Frustrating spins 1/2 on a polyhedron of 4 triangles and 6 quadrilaterals

All 10 sites have spin s = 1/2. H = Σ J Sᵢ·Sⱼ over 18 bonds:
J = 1 on 1–7, 1–10, 2–3, 2–10, 3–4, 4–10, 5–6, 5–10, 6–9, 7–8, 8–10, 9–10
J = x on 1–2, 3–6, 3–7, 4–5, 6–7, 8–9
As x rises from 0, bound the first point x* at which the ground state's total spin changes.

Bounds are rounded outwards (lower ones down, upper ones up), and the intercepts and slopes of the states' lines are rounded up. Percentages come from the printed bounds.

Write H = A + xB. For x ≤ 0, Lieb–Mattis applies to the sublattices {1,2,4,5,8,9} and {3,6,7,10}, of spins 6×1/2 = 3 and 4×1/2 = 2, so S = 1. Let E be the lowest energy with S = 1, and F that of the other 5 sectors. Certified diagonalization (<0.1 s) gives, at x = 0:
S | multiplets | energy ≥ | slope ⟨B⟩ ≤
0 | 42 | −4.142 | −0.135
1 | 90 | −4.758 | 0.782
2 | 75 | −3.579 | 1.203
3 | 35 | −2.165 | 1.481
4 | 9 | −0.619 | 1.501
The one sector left out has energy ≥ 2.999.

Split B into solvable pieces, with S(…) summing spins:
  0.5 S(3,6,7)² ≥ 0.5×(1/2)×(3/2) = 0.375
  S₁·S₂ ≥ −(1/2)×(1/2 + 1) = −0.75; likewise S₄·S₅ and S₈·S₉
Subtract the squares' s(s+1) terms, 1.5×0.75 = 1.125. So B ≥ 0.375 − 3×0.75 − 1.125 = −3. By Weyl, F ≥ −4.142 − 3x while E's state at x = 0 gives E ≤ −4.757 + 0.782x, so x* ≥ 0.615/3.782 ≥ 0.162.

E and F are concave, so they lie above their chords and below their states' lines ⟨A⟩ + x⟨B⟩. The spin holds while one of E's lines is under F's chords, and has changed once one of F's lines is under E's chords. A coarse scan first finds the spin changed at x = 1, so start there.
x = 1: E ≥ −4.675 with line −4.045 − 0.628x, and F ≥ −4.964 (S = 0) with line −3.479 − 1.483x.
  −4.757 + 0.782x minus F's chord is −0.615 at 0 and 0.989 at 1, so x* ≥ 1×0.615/1.604 ≥ 0.38.
  −3.479 − 1.483x minus E's chord is 1.279 at 0 and −0.287 at 1, so x* ≤ 1×1.279/1.566 ≤ 0.82.
x = 0.5: E ≥ −4.529 with line −4.571 + 0.086x, and F ≥ −4.382 (S = 0) with line −3.967 − 0.826x.
  [0, 0.5] is safe: at worst, at 0.5, −4.528 < −4.382.
  −4.571 + 0.086x minus F's chord is −0.146 at 0.5 and 0.479 at 1, so x* ≥ 0.5 + 0.5×0.146/0.625 ≥ 0.61.
  −3.479 − 1.483x minus E's chord is 0.3085 at 0.5 and −0.287 at 1, so x* ≤ 0.5 + 0.5×0.3085/0.5955 ≤ 0.76.
x = 0.7: E ≥ −4.544 with line −4.383 − 0.227x, and F ≥ −4.575 (S = 0) with line −3.801 − 1.103x.
  −4.383 − 0.227x minus F's chord is −0.1145 at 0.5 and 0.0331 at 0.7, so x* ≥ 0.5 + 0.2×0.1145/0.1476 ≥ 0.655.
  −3.801 − 1.103x minus E's chord is 0.1765 at 0.5 and −0.0291 at 0.7, so x* ≤ 0.5 + 0.2×0.1765/0.2056 ≤ 0.672.
x = 0.66: E ≥ −4.5355 with line −4.4251 − 0.1671x, and F ≥ −4.5314 (S = 0) with line −3.839 − 1.0489x.
  [0.5, 0.66] is safe: at worst, at 0.66, −4.535 < −4.532.
  −4.4251 − 0.1671x minus F's chord is −0.003986 at 0.66 and 0.03293 at 0.7, so x* ≥ 0.66 + 0.04×0.003986/0.036916 ≥ 0.6643.
  −3.839 − 1.0489x minus E's chord is 0.004226 at 0.66 and −0.02923 at 0.7, so x* ≤ 0.66 + 0.04×0.004226/0.033456 ≤ 0.6651.

So 0.6643 ≤ x* ≤ 0.6651. The width is 0.12% of the lower end, and Weyl's bound reached 24% of that end. To first order in x, S = 0 would cross at (−4.142 + 4.758)/(0.782 + 0.135) ≈ 0.672. Classical spins start to cant near 0.250. Further diagonalization finds a ground state with S = 0 at x = 0.667, 1, 1.5, 2, 3, 5 and 10.